Stark shift of 1,2-diiodoethane at 10 kV/cm

Treat 1,2-diiodoethane (SMILES ICCI), with the dihedral I–C–C–I near 70°, as a rigid rotor with principal axes a, b and c, ignoring nuclear spin and any torsion or inversion (whose tunnelling can average away a component of a real dipole). Its calculated dipole (B3LYP/def2-SVPD) is 2.22 D along the b axis. With no angular momentum about the field, a state is a function of the field's direction n = (x, y, z) in the frame (a, b, c). In GHz, with its rounded rotational constants, a coupling of 0.5034 per D·kV/cm and L = −i n×∇ on the unit sphere,

H = 6.16 L_x² + 0.476 L_y² + 0.449 L_z² − 11.2y.

Bound its lowest eigenvalue E, and how well 10 kV/cm orients the dipole. All claims are about this model, not about experiment.

Bounds, including derived ones and any figure marked "at least", are rounded outwards (lower ones down, upper ones up). Gaps and percentages come from the printed bounds.

The field term alone gives E ≥ −11.2. To use the kinetic energy, take Barta's bound E ≥ min Hψ/ψ with ψ = exp(k·n). The linear part of this local energy is (6.609k_y − 11.2)y, when k_x = k_z = 0, and the rest is −6.16(n×k)_x² − 0.476(n×k)_y² − 0.449(n×k)_z². Cancelling the linear part, with k ≈ (0, 1.69, 0), proves E ≥ −17.7, worse than before. The better choice k = (0, 0.8, 0) has

Hψ/ψ ≈ −5.913y − 0.287x² − 3.942z².

Add 3.95(x² + y² + z² − 1), which is zero, and complete the squares:

3.663x² + 3.95(y − 0.7485)² + 0.0076z² − 6.163.

Done in exact fractions, this gives E ≥ −6.17.

From above, k = (0, 1.2, 0) has |⟨n⟩| = coth 2|k| − 1/(2|k|) = 0.59993, with |k| = 1.2000, and energy (0.59993/1.2000)(3.3045·1.2² − 11.2·1.2). Hence E ≤ −4.34.

For a convergent ladder, keep the spherical harmonics up to J, and within the rest replace the field term by its minimum, −11.2. That lowers H and leaves only shell J + 1 coupled; higher shells lie above 0.449(J + 2)(J + 3) − 11.2. At J = 0 the coupled levels solve E = −11.2²/[3(−4.59 − E)], the rest of shell 1 lies at −10.27 and −4.56, and the bound is the least of all these.

J | lower | Ritz (upper) | gap/|E| | time
0 | −11 | 0 | 235% | 5 ms
1 | −9.3 | −3.9 | 116% | 4 ms
2 | −6.7 | −4.5 | 47% | 5 ms
3 | −4.722 | −4.659 | 1.3% | 6 ms
4 | −4.6723 | −4.6707 | 0.034% | 6 ms
5 | −4.671558 | −4.671508 | 0.0011% | 8 ms
6 | −4.6715381 | −4.6715370 | 2.4×10⁻⁵% | 10 ms
7 | −4.6715378 | −4.6715377 | 2.1×10⁻⁶% | 10 ms

So the exponentials miss E by 32% from below and 7.1% from above, and the ladder passes them at J = 3 and J = 2. Second-order perturbation theory, −(11.2²/6.609)/3 = −6.33, is too low by at least 1.6. Harmonic libration about the field, with quanta 3.171 and 11.75, gives half their sum less 11.2, or −3.74, too high by at least 0.93.

E is concave in the field, and its slope against the relative field is −11.2⟨cos⟩, for the angle between dipole and field. At 9.9 and 10.1 kV/cm it is at least −4.59867 and −4.74465, against at most −4.67153 midway. So (−4.59867 + 4.67153)/0.01 ≤ 11.2⟨cos⟩ ≤ (−4.67153 + 4.74465)/0.01, and for 1,2-diiodoethane ⟨cos⟩ lies in [0.6505, 0.6529]. The next eigenvalue of this H, 0.925 above E without a field, lies in [−2.133940, −2.133939] by the last row's matrices, which is 2.53759 to 2.53760 above it.

Gaps and ratios use the printed bounds unless stated. Intermediate decimals and uncertified values are each rounded from full precision. The comparisons with E use the table's best bounds, which are tighter than the worked exponentials'.